Making a bootstrap see the offset charge of a Cooper-pair box with Josephson energy −cos φ + cos 2φ

An island has H = 4(n − g)² + V in units of e²/2C, with V = −cos φ + cos 2φ and offset charge g = 0.1. The phase has period 2π, and n = −i d/dφ counts Cooper pairs, with no cut-off. Bound the ground energy E₀.

Bounds, including those on the charging energy, ε and the shift, are rounded outwards (lower ones down, upper ones up). Gaps and percentages come from the printed numbers.

The charging energy is 4n² − 0.8n + 0.04. With u = exp(iφ), n − g has the same commutators as n, so squares alone can't prove more than the ground energy at g = 0. But charges are integers, which makes P = n(n − 1) nonnegative.

Subtracting
  0.5n(n − 1)
leaves the charging energy 3.5n² − 0.3n + 0.04, which is at least 0.0335 for all real n. Its offset can only raise the energy, so E₀ ≥ 0.0335 + min ε, where ε is the local energy of any exp F under 3.5n² + V. Take
  F = 0.2 cos φ − 0.07 cos 2φ
  ∂F = −0.2 sin φ + 0.14 sin 2φ
  ε = −0.1043 − 0.202 cos φ + 0.09 cos 2φ − 0.098 cos 3φ + 0.0343 cos 4φ
A sum of squares proves ε ≥ −0.29, so E₀ ≥ −0.2565. On the charge states −1, 0, 1, 2,
  H = [4.84, −0.5, 0.5, 0; −0.5, 0.04, −0.5, 0.5; 0.5, −0.5, 3.24, −0.5; 0, 0.5, −0.5, 14.44],
and the vector (0.09, 1, 0.13, −0.03) gives E₀ ≤ −0.085.

Level L imposes ⟨O†O⟩ ≥ 0 on products of up to L of V's exponentials, or up to L − 1 and one charge, and ⟨O†PO⟩ ≥ 0 on products of up to L − 1. The duals are checked exactly. The gap is the distance to the best upper bound, relative to the shift E₀(g) − E₀(0) ≈ 0.0359.

L | free moments | lower bound without P | with P | gap | seconds
1 | 8 | −0.206 | −0.191 | 2.6 | 0.03
2 | 20 | −0.13325 | −0.09763 | 0.017 | 0.03
3 | 32 | −0.1329199 | −0.0970080 | 3.8×10⁻⁵ | 0.08
4 | 44 | −0.132919255 | −0.097006643 | 1.1×10⁻⁷ | 0.2

A trial state with |n| ≤ 30 gives E₀ ≤ −0.097006639. At g = 0, the last bound without P and a similar trial state put E₀(0) in [−0.132919255, −0.132919253], so the shift lies in [0.035912610, 0.035912616]. At level 2 the heaviest term with P is about 0.78 O†PO, with O ≈ 1 + 0.1u − 0.1u⁻¹, rounded to tenths and without any smaller terms.

kept at level 2 (selected cases) | lower bound | part of the full gain
no P | −0.13325 | 0%
only ⟨P⟩ ≥ 0 | −0.11510 | 51.0%
everything | −0.09763 | 100%

The last optimum without P has ⟨n⟩ = g and ⟨n(n − 1)⟩ = −0.062, which no integer charge allows.

As the offset varies:

g | E₀, from level 2 and a trial state
0.2 | [0.00791, 0.00884]
0.3 | [0.1748, 0.1764]
0.4 | [0.3738, 0.3754]
0.5 | [0.489685, 0.489785]